The magnetization curve of the spin-1 Heisenberg J₁–J₂ chain with single-ion anisotropy

Each site n ∈ ℤ has a spin Sₙ of length 1 (ħ = 1), and

H = H₀ − h Sᶻ_total, with H₀ = Σₙ [Sₙ·Sₙ₊₁ + 1.5 Sₙ·Sₙ₊₂ − 0.5 (Sᶻₙ)²].

Bound M, the ground state's Sᶻ per site, for h ≥ 0.

Bounds on energies, M and h are rounded outwards (lower ones down, upper ones up). Widths come from the printed bounds.

Let e(h) be the ground-state energy per site. At h = 2.4, the translates of

K = 0.5 S₁·S₂ + 0.5 S₂·S₃ + 1.5 S₁·S₃ − 0.3 (Sᶻ₁)² + 0.1 (Sᶻ₂)² − 0.3 (Sᶻ₃)² − 1.15 Sᶻ₁ − 0.1 Sᶻ₂ − 1.15 Sᶻ₃

add up to H. The lowest sectors of K begin at −3.217 for total Sᶻ = −1 (6 states), −3.4512 for 0 (7), −3.418 for 1 (6) and −2.45 for 2 (3). So e(2.4) ≥ −3.452.

Below, L ≤ e comes in the same way from clusters of up to seven spins, with optimized weights. These are separate certificates, which are not printed, and L(2.4) = −2.85 improves on the bound from K. A matrix-product state with ⟨H₀⟩ ≤ ε and magnetization m (both rounded safely) gives e ≤ U = ε − hm, rounded up. Reversing all spins shows that M ≥ 0 for h > 0. A ground state at h is a trial state at h′, so (h′ − h)M ≤ U(h) − L(h′), and the best h′ on each side gives the last column. A cluster certificate proves M = 1 for h > 7.667.

h | ε | m | U | L | proved M
0 | −2.52 | 0 | −2.52 | −2.659 | within ±0.14
0.6 | −2.52 | 0 | −2.52 | −2.673 | 0 to 0.19
1.2 | −2.4554 | 0.0598 | −2.5271 | −2.709 | 0 to 0.25
1.8 | −2.3769 | 0.1119 | −2.5783 | −2.763 | 0 to 0.32
2.4 | −2.178 | 0.2098 | −2.6815 | −2.85 | 0.009 to 0.40
3 | −1.9784 | 0.2837 | −2.8295 | −2.973 | 0.06 to 0.47
3.6 | −1.8214 | 0.3333 | −3.0212 | −3.151 | 0.14 to 0.54
4.2 | −1.4223 | 0.4369 | −3.2572 | −3.385 | 0.23 to 0.61
4.8 | −1.1482 | 0.5 | −3.5482 | −3.658 | 0.33 to 0.68
5.4 | −0.5739 | 0.6135 | −3.8868 | −3.982 | 0.41 to 0.76
6 | −0.0686 | 0.7022 | −4.2818 | −4.36 | 0.51 to 0.83
6.6 | 0.4846 | 0.79 | −4.7294 | −4.792 | 0.62 to 0.90
7.2 | 1.1585 | 0.8875 | −5.2315 | −5.267 | 0.73 to 0.95
7.8 | 2 | 1 | −5.8 | −5.8 | 1

The trial states stay at m ≈ 0 from h = 0 to 0.6, but with U − L up to 0.153 there, M is held only loosely. The trial state at h = 0 has, averaged over n, ⟨Sₙ·Sₙ₊₁⟩ = −0.152, ⟨Sₙ·Sₙ₊₂⟩ = −1.331 and ⟨(Sᶻₙ)²⟩ = 0.744.

At h = 0.6, the rows 0 and 2.4 give (−2.659 + 2.52)/0.6 ≤ M ≤ (−2.52 + 2.85)/1.8. That interval depends on the cluster as follows. The row S₁S₂S₃ beats the −3.452 of K on the same cluster, because K has simple weights in place of the optimal ones.

cluster | L(0) | L(2.4) | M(0.6) | width, as a part of saturation | time
S₁S₂S₃ | −3.346 | −3.429 | 0 to 0.51 | 51% | 0.08 s
S₁…S₄ | −3.346 | −3.351 | 0 to 0.47 | 47% | 0.09 s
S₁…S₅ | −2.704 | −2.947 | 0 to 0.24 | 24% | 0.5 s
S₁…S₆ | −2.684 | −2.924 | 0 to 0.23 | 23% | 1 s
up to 7 spins | −2.659 | −2.85 | 0 to 0.19 | 19% | 4 s

The rounded table can't prove an exactly flat plateau, but it limits how wide one can be. A state of magnetization M has ⟨H₀⟩ ≥ L + hM for every row of the first table. To be a ground state it must lie at or below every trial energy, which is possible only between the fields listed here for chosen values of M.

M | ⟨H₀⟩ ≥ | lowest h | highest h
0 | −2.659 | 0 | (−2.178 + 2.659)/0.2098 ≤ 2.30
1/2 | −1.258 | (−1.258 + 1.8214)/(0.5 − 0.3333) ≥ 3.37 | (−0.0686 + 1.258)/(0.7022 − 0.5) ≤ 5.89